Quantum bond vibrations in a C₁₉H₁₃ skeleton with three six-membered rings and one eight-membered ring

In a Su–Schrieffer–Heeger model without Coulomb terms, 19 π electrons in all, each of spin ½, move on 19 carbon atoms, bonded along 1–2–3–4–5–6–1, 3–15–14–13–12–4, 5–7–8–9–10–11–12, 10–19–18–17–16–11. The one-electron matrix h has −t on each of the 22 bonds, and each t is the coordinate of its own untruncated oscillator, with the potential (t − 1)²/κ and the quantum ω. In units of an unstrained bond's hopping, κ = 1 and ω = 0.05. Enclose the ground energy E, counted from the free oscillators' zero-point energy.

Bounds are rounded outwards (lower ones down, upper ones up), and both terms of a bond's energy are rounded so as to lower it. The tables' gaps come from the printed numbers.

At t = 1, det(x + h) = x(x − 1)(x + 1)(x² − 2)(x⁶ − 10x⁴ + 27x² − 21)(x⁸ − 9x⁶ + 24x⁴ − 18x² + 3). The occupied Hückel levels are −2.486, −2.147, −1.820, −1.551, −1.414, −1.188, −1.000, −0.919, −0.482, 0, the last singly, which before rounding give −26.017. A Lewis structure that doubles 1–6, 3–15, 4–12, 5–7, 8–9, 10–19, 11–16, 13–14, 17–18, at t = 2, gives E ≤ −9·3 = −27.

At any geometry the electrons' energy is at least −tr|X|, with X = h − μ, and tr|X| ≤ tr(A + XA⁻¹X)/2 for every matrix A > 0. That is quadratic in the t's, so H lies above a set of softened harmonic oscillators. For μ = 0 and a diagonal A, each atom adds −A/2. A bond gains −ct², with c the mean of 1/A on its two atoms, and its ground energy is −c/(1 − κc) + (ω/2)(√(1 − κc) − 1).
A = 2.5, as in McClelland's bound, gives E ≥ −19·1.25 − 22(0.6667 + 0.0057) = −38.5428. Better, take A = 2.4 on the 13 atoms with two bonds and 2.8 on the six atoms with three bonds:
nine bonds of type 2–2: c = 5/12, 1 − κc = 7/12, energy −0.7143 − 0.006
eight bonds of type 2–3: c = 65/168, 1 − κc = 103/168, energy −0.6311 − 0.0055
five bonds of type 3–3: c = 5/14, 1 − κc = 9/14, energy −0.5556 − 0.005
So E ≥ −(13·2.4 + 6·2.8)/2 − 9·0.7203 − 8·0.6366 − 5·0.5606 = −38.3785.

From above, relaxing the bonds to t = 1 + κp, with p the bond order, moves the levels to −3.86, −3.42, −2.93, −2.54, −2.22, −1.89, −1.59, −1.54, −0.90, 0, at an elastic cost of 7.903. From the unrounded levels, that determinant gives E ≤ −33.888, and mixing in states with one phonon and one electron–hole pair gives E ≤ −33.937 (50 ms). The tables give upper minus lower bound relative to the upper bound's gain over Hückel, here 7.920. The choice A = |X|, with μ at the Fermi level, makes the inequality exact at one geometry, but here μ lies on the half-filled level, so |X| is singular. The first two rows are worked above, and the last bound is a separate certificate with a full matrix A.
A | E ≥ | gap
a number | −38.5428 | 58%
by number of bonds | −38.3785 | 56%
optimized (0.4 s) | −34.339 | 5.1%

The optimized A leaves frequencies of 0.04 to 0.80 times ω. Against the determinant it loses 0.451, 54% of that in the potential's minimum and 46% in zero-point energy, while the phonon admixture gains 0.049. Uncertified:
bonds | relaxed t | mean t in the lower bound
1–2 | 1.73 | 1.72
1–6 | 1.61 | 1.61
2–3 | 1.52 | 1.52
3–4 | 1.57 | 1.57
3–15 | 1.53 | 1.53
4–5 | 1.46 | 1.46
4–12 | 1.52 | 1.51
5–6 | 1.65 | 1.65
5–7 | 1.49 | 1.47
7–8 | 1.65 | 1.64
8–9 | 1.68 | 1.66
9–10 | 1.46 | 1.45
10–11 | 1.55 | 1.55
10–19 | 1.59 | 1.59
11–12 | 1.32 | 1.33
11–16 | 1.66 | 1.64
12–13 | 1.71 | 1.70
13–14 | 1.58 | 1.58
14–15 | 1.75 | 1.74
16–17 | 1.66 | 1.66
17–18 | 1.64 | 1.63
18–19 | 1.69 | 1.69

one change | range of relaxed t | E ≥, optimized A | E ≤ | gap
ω = 0.03 | as above | −34.255 | −33.918 | 4.3%
ω = 0.3 | as above | −35.329 | −34.146 | 15%
ω = 0.5 | as above | −36.049 | −34.281 | 21%
ω = 1 | as above | −37.697 | −34.550 | 37%
κ = 0.1 | 1.04 to 1.07 | −26.878 | −26.808 | 8.8%
κ = 0.2 | 1.07 to 1.14 | −27.710 | −27.600 | 6.9%
κ = 0.3 | 1.11 to 1.22 | −28.537 | −28.391 | 6.1%
κ = 1.2 | 1.36 to 1.91 | −36.010 | −35.525 | 5.1%
κ = 1.5 | 1.43 to 2.16 | −38.528 | −37.910 | 5.2%